²¹⁴Pb in the g9/2–i11/2–j15/2 shell model with pairing and quadrupole forces

²¹⁴Pb is modelled as six neutrons outside an inert ²⁰⁸Pb core, in the finite basis of the orbits 1g9/2, 0i11/2 and 0j15/2 at ε = 0, 0.8 and 1.4 MeV. They interact only through pairing of time-reversed states, with G = 0.1 MeV (so that a J = 0 pair in one orbit gains (j + ½)G), and the force −0.01 MeV·(r₁r₂/b²)² P₂(cos θ₁₂) between distinct nucleons, for oscillator orbitals of length b. Bound the ground-state energy E, the lowest of 122,283 levels.

Bounds are rounded outwards (lower ones down, upper ones up). Gaps come from the printed numbers.

Diagonal elements of the interaction V, in MeV:
g9/2–g9/2, J = 0, 2, 4, 6, 8: −0.64, −0.09, −0.002, 0.07, 0.02
g9/2–i11/2, J = 1…10: −0.13, −0.10, −0.07, −0.03, 0.02, 0.05, 0.07, 0.06, 0.02, −0.08
g9/2–j15/2, J = 3…12: −0.14, −0.10, −0.05, −0.0005, 0.04, 0.07, 0.08, 0.06, 0.01, −0.10
i11/2–i11/2, J = 0, 2, 4, 6, 8, 10: −0.74, −0.10, −0.04, 0.04, 0.07, 0.01
i11/2–j15/2, J = 2…13: −0.15, −0.12, −0.08, −0.05, −0.01, 0.03, 0.06, 0.08, 0.08, 0.05, −0.01, −0.10
j15/2–j15/2, J = 0, 2, 4, 6, 8, 10, 12, 14: −0.98, −0.15, −0.10, −0.03, 0.04, 0.09, 0.08, −0.02
Between J = 0 pairs in g9/2, i11/2, j15/2, V ≈ [−0.64, −0.55, −0.63; −0.55, −0.74, −0.69; −0.63, −0.69, −0.98].

Average over all determinants of (g9/2)⁶. Pair counts times means of the unrounded V are 15·0.00404 for g9/2–g9/2. With Σε = 0, this centroid gives E ≤ 0.07.

H is the sum over 15 pairs of V + (ε₁ + ε₂)/5, whose lowest eigenvalues are at least −1.745 (J = 0⁺), −0.091 (J = 2⁺), −0.012 (J = 0⁺) and −0.005 (J = 4⁺). So E ≥ 15·(−1.745) ≥ −26.18. By Yang's bound one pair state holds at most 6·34/(2·38) = 51/19 pairs, so filling the multiplets gives E ≥ (51/19)·(−1.745) + (234/19)·(−0.091) ≥ −5.81.

Minimizing ⟨H⟩ over two-body density matrices that obey necessary conditions gives a lower bound. Coupled to good angular momentum, the matrix has 91 entries. D, Q and G require ⟨O†O⟩ ≥ 0 for O = aa, a†a† and a†a, and T1 and T2 require ⟨O†O + OO†⟩ ≥ 0 for a†a†a† and a†a†a, in blocks labelled by the rank and parity of O. Where a row's optimum clearly violates a block not yet imposed, one is named.
conditions | blocks, largest size | E ≥ | gap | violated eigenvalue | time
D | 25, 4 | −26.162 | 1066% | G(1⁺): −0.87 | 20 ms
DQ | 50, 4 | −26.162 | 1066% | G(1⁺): −0.87 | 50 ms
DG | 53, 5 | −2.315 | 6.0% | T2(3/2⁺): −0.24 | 80 ms
DQG | 78, 5 | −2.315 | 6.0% | T2(3/2⁺): −0.24 | 0.1 s
+T1 | 117, 24 | −2.306 | 5.6% | T2(3/2⁺): −0.17 | 0.6 s
+T2 | 160, 73 | −2.208 | 1.2% | – | 9 s
From above, Hartree–Fock (0.2 s) gives −0.247, seniority 0 (10 states, 6 ms) gives −2.154 and diagonalization in the better parity sector (61,207 states, 1 s) gives −2.180. So −2.208 ≤ E ≤ −2.180 MeV, with the lower bound from the +T2 row, whose own certificate isn't printed. Gaps to that upper bound are shares of 2.250 MeV, the trial state's gain below the centroid.

In the trial state, the DQG certificate's squares make up its gap of 0.135 MeV (D 82%, G 18%). Of its 28 G blocks, these matter most. Listed, from unrounded values, are the lowest eigenvalue at the DQ optimum, the MeV lost if the block is dropped, its squares' value in the trial state, and the main transitions in its leading square.
block | eigenvalue | loss | value | transitions
(1⁺) | −0.87 | 0.026 | <0.001 | 58% j15/2→j15/2, 30% i11/2→i11/2, 12% g9/2→g9/2
(3⁺) | −0.87 | 0.023 | 0.004 | 77% j15/2→j15/2, 19% i11/2→i11/2
(5⁺) | −0.87 | 0.013 | 0.005 | 99% j15/2→j15/2
(6⁻) | −0.65 | 0.0054 | 0.001 | 58% j15/2→i11/2, 22% i11/2→j15/2, 19% j15/2→g9/2

The orbits' occupations (uncertified), and the number of pairs in the fullest J = 0 state, with I the total spin:
optimum | g9/2 | i11/2 | j15/2 | pairs | ⟨I²⟩
DQ | 2.18 | 1.83 | 1.99 | 15.00 | −984.9
DQG | 4.37 | 1.06 | 0.57 | 2.31 | 0.0
+T1 | 4.24 | 1.15 | 0.61 | 2.33 | 0.0
+T2 | 4.30 | 1.10 | 0.60 | 2.32 | 0.1
Hartree–Fock | 6.00 | 0.001 | 0 | 0.60 | 16.0
seniority 0 | 4.38 | 1.04 | 0.59 | 2.32 | 0
diagonalization | 4.34 | 1.06 | 0.60 | 2.31 | 0

Neighbouring nuclei, with the same H, have these two lower bounds and upper bound:
nucleus | DQG | +T2 | E ≤
²¹²Pb | −1.84 | −1.80 | −1.78
²¹³Pb | −2.11 | −2.05 | −1.37
²¹⁴Pb | −2.32 | −2.21 | −2.18
²¹⁵Pb | −2.45 | −2.30 | −1.53
Removing a neutron from ²¹⁴Pb changes E by 0.13 to 0.84 MeV. E(²¹³Pb) + E(²¹⁵Pb) − 2E(²¹⁴Pb) is between 0.01 and 1.52, so ²¹⁴Pb lies below its neighbours' mean.